The magnetization curve of a spin-(1, ½, ½) Heisenberg strip with three sites, six squares and one hexagon per cell

Each cell n ∈ ℤ has spins aₙ, bₙ and cₙ of lengths 1, ½ and ½ (ħ = 1), and

H = H₀ − h Sᶻ_total, with H₀ = Σₙ [0.5 (aₙ·bₙ + aₙ·cₙ + cₙ·aₙ₊₂ + aₙ·aₙ₊₁ + bₙ·bₙ₊₁) + cₙ·cₙ₊₁].

Bound M, the ground state's Sᶻ per cell, for h ≥ 0.

Bounds on energies, M and h are rounded outwards (lower ones down, upper ones up). Widths come from the printed bounds.

Let e(h) be the ground-state energy per cell. At h = 2.4, the translates of

K = 0.25 a₂·b₂ + 0.25 a₃·b₃ + 0.5 a₂·c₂ + 0.5 c₁·a₃ + 0.5 a₂·a₃ + 0.5 b₂·b₃ + c₁·c₂ − 1.2 aᶻ₂ − 1.2 aᶻ₃ − 1.2 bᶻ₂ − 1.2 bᶻ₃ − 1.2 cᶻ₁ − 1.2 cᶻ₂

add up to H. The lowest sectors of K begin at −3.393 for total Sᶻ = 1 (30 states), −3.817 for 2 (17), −3.784 for 3 (6) and −3.175 for 4 (1). So e(2.4) ≥ −3.817.

Below, L ≤ e comes in the same way from clusters of up to ten spins, with optimized weights. These are separate certificates, which are not printed, and L(2.4) = −3.682 improves on the bound from K. A matrix-product state with ⟨H₀⟩ ≤ ε and magnetization m (both rounded safely) gives e ≤ U = ε − hm, rounded up. Reversing all spins shows that M ≥ 0 for h > 0. A ground state at h is a trial state at h′, so (h′ − h)M ≤ U(h) − L(h′), and the best h′ on each side gives the last column. A cluster certificate proves M = 2 for h > 3.619.

h | ε | m | U | L | proved M
0 | −2.0285 | 0 | −2.0285 | −2.146 | within ±0.34
0.3 | −2.0081 | 0.1249 | −2.0455 | −2.168 | 0 to 0.50
0.6 | −1.9334 | 0.2897 | −2.1072 | −2.232 | 0 to 0.65
0.9 | −1.7987 | 0.469 | −2.2208 | −2.345 | 0.08 to 0.84
1.2 | −1.6026 | 0.6556 | −2.3893 | −2.497 | 0.26 to 1.00
1.5 | −1.3488 | 0.8437 | −2.6143 | −2.723 | 0.44 to 1.18
1.8 | −1.0507 | 1.0245 | −2.8948 | −2.987 | 0.66 to 1.32
2.1 | −0.7225 | 1.193 | −3.2278 | −3.317 | 0.84 to 1.47
2.4 | −0.3693 | 1.3501 | −3.6095 | −3.682 | 1.03 to 1.57
2.7 | 0.0105 | 1.4991 | −4.037 | −4.105 | 1.20 to 1.72
3 | 0.4137 | 1.6406 | −4.5081 | −4.551 | 1.37 to 1.79
3.3 | 0.8331 | 1.7738 | −5.0204 | −5.065 | 1.56 to 1.87
3.6 | 1.4601 | 1.9543 | −5.5753 | −5.5801 | 1.70 to 1.999
3.9 | 1.625 | 2 | −6.175 | −6.175 | 2

The trial magnetization rises at every step of this grid until it saturates.

At h = 1.8, the rows 1.2 and 2.4 give (−2.497 + 2.8948)/0.6 ≤ M ≤ (−2.8948 + 3.682)/0.6. That interval depends on the cluster (a run of sites in the order a₁, b₁, c₁, a₂, …) as follows.

best of up to three clusters of each length, by the sum of both L | L(1.2) | L(2.4) | M(1.8) | width, as a part of saturation | time
c₁…b₃ | −2.793 | −3.817 | 0.16 to 1.54 | 69% | 0.09 s
a₁…a₃ | −2.647 | −3.788 | 0.41 to 1.49 | 54% | 0.3 s
c₁…a₄ | −2.541 | −3.718 | 0.58 to 1.38 | 40% | 0.8 s
c₁…b₄ | −2.521 | −3.715 | 0.62 to 1.37 | 38% | 2 s
first table (up to 10 spins) | −2.497 | −3.682 | 0.66 to 1.32 | 33% | 4 s

The rounded table can't prove an exactly flat plateau, but it limits how wide one can be. A state of magnetization M has ⟨H₀⟩ ≥ L + hM for every row of the first table. To be a ground state it must lie at or below every trial energy, which is possible only between the fields listed here for chosen values of M.

M | ⟨H₀⟩ ≥ | lowest h | highest h
0 | −2.146 | 0 | (−1.9334 + 2.146)/0.2897 ≤ 0.74
1 | −1.187 | (−1.187 + 1.6026)/(1 − 0.6556) ≥ 1.20 | (−0.3693 + 1.187)/(1.3501 − 1) ≤ 2.34